Closed-form bounds for a benzenoid C₃₃H₁₉ radical of eight rings in the Hubbard model

The molecule is C₃₃H₁₉, with the SMILES [CH]1c2ccccc2-c2c3c1cc1ccccc1c3cc1ccc3ccc4ccccc4c3c21. Its 33 carbons, numbered in that order, have one π orbital each, and the 40 bonds are 1–2–…–33, 1–10, 2–7, 8–33, 9–18, 12–17, 20–33, 23–32 and 26–31. The Hamiltonian is H = −t Σ hᵢⱼ + U Σ nᵢ↑nᵢ↓, where hᵢⱼ = Σσ (c†ᵢσ cⱼσ + h.c.) hops along a bond. Here t = 1 and U = 3, so energies are in units of t.

We bracket E₀, the lowest energy of this finite lattice model with 33 π electrons, from the bond graph and its spectrum. Working figures are rounded, while bounds come from interval arithmetic.

Bounds are rounded outwards (lower ones down, upper ones up), and working figures to the nearest. Gaps and percentages come from the printed bounds.

The graph is bipartite, with the 17 atoms 1, 3, 5, 7, 9, 11, 13, 15, 17, 19, 21, 23, 25, 27, 29, 31 and 33 on one sublattice and 16 on the other, so by Lieb's theorem the ground state has spin 1/2. Its adjacency matrix A has one zero eigenvalue, and the others are ±x, where y = x² solves y¹⁶ − 40y¹⁵ + 719y¹⁴ − … + 6855 = 0. So x = 2.6409, 2.4125, 2.2200, 2.0625, 1.8033, 1.6875, 1.4976, 1.4362, 1.2864, 1.2243, 1.1786, 1, 0.8568, 0.8136, 0.6284 and 0.5333. Dropping the repulsion gives E₀ ≥ −2Σx ≥ −46.564.

At half filling the repulsion equals 1.5Σ(nᵢ − 1)². Give each atom all of its repulsion and half of each hop. Its d neighbours act as one orbital with hopping √d/2, so that star's lowest energy is 0.75 − √(0.5625 + d). With 19 of degree 2 and 14 of degree 3, E₀ ≥ −19×0.8508 − 14×1.1375 = −32.0902.

Langer and Mattis's bound splits H − 24.75 by spin, into two copies of Tσ + 0.75Σsᵢ(nᵢσ − ½), where Tσ is one spin's hopping and sᵢ = 2nᵢ,−σ − 1 = ±1 is conserved. With s the diagonal matrix of those signs, each is at least −½tr√(A² + 0.5625 − 0.75(As + sA)). Changing sign on one sublattice reverses only the last term, so by concavity it can be dropped:
E₀ ≥ 24.75 − tr√(A² + 0.5625) ≈ 24.75 − 2(2.7453 + 2.5264 + 2.3433 + 2.1946 + 1.9530 + 1.8467 + 1.6749 + 1.6202 + 1.4891 + 1.4358 + 1.3970 + 1.2500 + 1.1387 + 1.1065 + 0.9785 + 0.9203) − 0.75 = −29.2406, and the certified bound is E₀ ≥ −29.241.

Counting closed walks avoids the eigenvalues. From tr A² = 80, Jensen's inequality gives E₀ ≥ 24.75 − 33√(80/33 + 0.5625) ≥ −32.282. The graph has 40 bonds, 61 two-bond paths, 95 three-bond paths, 14 three-armed stars and eight 6-cycles, so tr A⁴ = 2×40 + 4×61 = 324 and tr A⁶ = 2×40 + 12×61 + 6×95 + 12×14 + 12×8 = 1646. The Gauss rule with these moments of y = x² has nodes at the roots of 2146y² − 14199y + 13352, 1.1351 and 5.4814, with weights 23.2119 and 9.7881. It can only overestimate √(y + 0.5625), whose fourth derivative is negative, so E₀ ≥ −29.557, which recovers 90% of the 3.041 that Jensen lost.

For upper bounds, let the two spins fill the negative levels of −A with opposite staggered potentials ±Δ. At Δ = 0.8, with ω = √(x² + Δ²), each eigenvalue ±x contributes −x²/ω to the hopping energy and Δ/ω to the total staggered moment.

x | eigenvalues | ω | x²/ω | Δ/ω
2.6409 | 2 | 2.759 | 2.528 | 0.290
2.4125 | 2 | 2.542 | 2.290 | 0.315
2.2200 | 2 | 2.360 | 2.088 | 0.339
2.0625 | 2 | 2.212 | 1.923 | 0.362
1.8033 | 2 | 1.973 | 1.648 | 0.405
1.6875 | 2 | 1.868 | 1.524 | 0.428
1.4976 | 2 | 1.698 | 1.321 | 0.471
1.4362 | 2 | 1.644 | 1.255 | 0.487
1.2864 | 2 | 1.515 | 1.092 | 0.528
1.2243 | 2 | 1.463 | 1.025 | 0.547
1.1786 | 2 | 1.424 | 0.975 | 0.562
1.0000 | 2 | 1.281 | 0.781 | 0.625
0.8568 | 2 | 1.172 | 0.626 | 0.683
0.8136 | 2 | 1.141 | 0.580 | 0.701
0.6284 | 2 | 1.017 | 0.388 | 0.787
0.5333 | 2 | 0.961 | 0.296 | 0.832
0.0000 | 1 | 0.800 | 0.000 | 1.000

The hopping energy is −40.680, and the moment per atom is m = 0.5371. Each atom's double occupancy is (1 − mᵢ²)/4, and uneven moments only lower the total, so this spin-density wave's repulsion is at most 24.75(1 − m²) ≈ 17.610, and E₀ ≤ −23.069. A self-consistent unrestricted determinant reaches −23.135, with |n↑ − n↓| = 0.64 (11), 0.63 (1), 0.62 (19), 0.60 (25), 0.59 (3, 13, 21, 22, 24, 27), 0.58 (6, 16, 30), 0.57 (4, 5, 14, 15, 29), 0.56 (28), 0.49 (8, 32), 0.48 (17, 18, 33), 0.47 (7, 9, 10, 31) and 0.46 (2, 12, 20, 23, 26) on the atoms in brackets.

A product of singlets puts the six-electron ground state on the hexagons {1, 2, 7, 8, 9, 10}, {12, 13, 14, 15, 16, 17}, {20, 21, 22, 23, 32, 33} and {26, 27, 28, 29, 30, 31} (at most −4.4333 each) and the two-electron one on 3–4, 5–6, 18–19 and 24–25 (1.5 − √6.25 = −1.0000 each), and leaves one electron on atom 11. The other 12 bonds average to zero, so E₀ ≤ −21.733.

With the unrestricted determinant, −29.241 ≤ E₀ ≤ −23.135, a gap of 26% of that state's binding energy from separate atoms. The ground state is also a trial state at any other U′, with energy E₀ + (U′ − 3)D, where D = Σ⟨nᵢ↑nᵢ↓⟩. Langer and Mattis's bound is −46.564 at U′ = 0 and −15.308 at U′ = 9, so (−15.308 + 23.135)/6 ≤ D ≤ (−23.135 + 46.564)/3. The mean double occupancy D/33 therefore lies between 0.039 and 0.237.